Temple and Schur bounds for Cu₄Cr as a bow tie

Site 1 is Cr³⁺ (s = 3/2); sites 2, 3, 4, 5 are Cu²⁺ (s = 1/2). H = Σ J Sᵢ·Sⱼ over 6 bonds (model values, cm⁻¹):
J = 50 on 4–5
J = 44 on 2–3
J = 10 on 1–2, 1–3, 1–5
J = 8 on 1–4
Bound E(S), the lowest energy of total spin S, and find the ground state's spin.

Bounds are rounded outwards (lower ones down, upper ones up), and the terms of Schur's sum are rounded up. Errors and differences come from the printed numbers.

With S(…) summing spins, H is H₀ = 44 S₂·S₃ + 50 S₄·S₅ + 10 S₁·S(2,3,4,5) plus V = −2 S₁·S₄. If S(2,3), S(4,5) and S(2,3,4,5) have spins a, b and c, H₀ has Kambe's levels ε = 22 a(a+1) + 25 b(b+1) − 5 c(c+1) + 5 S(S+1) − 89.25. Also −2 S₁·S₄ ≥ −2×(3/2)×(1/2) = −1.5.

By Weyl, a sector's nth level is at least its nth ε − 1.5; ρ is this bound for n = 2. Its first Kambe state has ⟨H⟩ = η ≥ E, where each bond of V adds J × projection factors × the dot product of the groups it joins. V's squared elements w to other states follow from 6j symbols, and only nonzero ones are listed. Temple gives E ≥ η − Σw/(ρ − η) if η < ρ. The Schur complement gives E ≥ L if L < ρ and Σ w/(ε − 1.5 − L) ≤ η − L.

S = 3/2, 6 multiplets: (a, b, c) = (0, 0, 0) at ε = −70.5, (1, 0, 1) at −36.5, (0, 1, 1) at −30.5, (1, 1, 2) at −6.5, …
  η = −70.5 + 0 = −70.5, and ρ = −38.
  To (0, 1, 1) at −30.5: w = 2²×15/16 = 3.75
  Temple: E ≥ −70.5 − 3.75/32.5 ≥ −70.6154.
  Schur: L = −70.5972 works, as 3.75/38.5972 ≤ 0.09716 ≤ 0.0972.

S = 1/2, 4 multiplets: (a, b, c) = (1, 0, 1) at ε = −51.5, (0, 1, 1) at −45.5, (1, 1, 2) at −21.5, (1, 1, 1) at −1.5.
  η = −51.5 + 0 = −51.5, and ρ = −47.
  To (1, 1, 2) at −21.5: w = 2²×5/32 = 0.625
  To (1, 1, 1) at −1.5: w = 2²×25/32 = 3.125
  Temple: E ≥ −51.5 − 3.75/4.5 ≥ −52.3334.
  Schur: L = −51.5862 works, as 0.625/28.5862 + 3.125/48.5862 ≤ 0.02187 + 0.06432 = 0.08619 ≤ 0.0862.

Diagonalization certifies −70.591261 ≤ E(3/2) ≤ −70.591260. Errors from that upper end, relative to η − E ≈ −70.5 + 70.59126 = 0.09126, with Schur and Ritz keeping the lowest Kambe states exactly:
  Weyl: ≥ −72 (1544%)
  Temple: ≥ −70.6154 (26%)
  1 to 2 states: ≥ −70.5972 (6.5%), ≤ −70.5 (100%)
  3 states: ≥ −70.591261 (<0.01%), ≤ −70.591260 (<0.01%)
With the true second level, about −36.59, in place of ρ, Temple's formula would give −70.5 − 3.75/33.91 ≈ −70.6106, an error of 21%.

For other spins Weyl gives E(5/2) ≥ −13 from (1, 0, 1), E(7/2) ≥ 52 from (1, 1, 2). So S = 3/2 is lowest, by between −51.5862 + 70.59126 = 19.00506 and −51.5 + 70.591261 = 19.091261 cm⁻¹.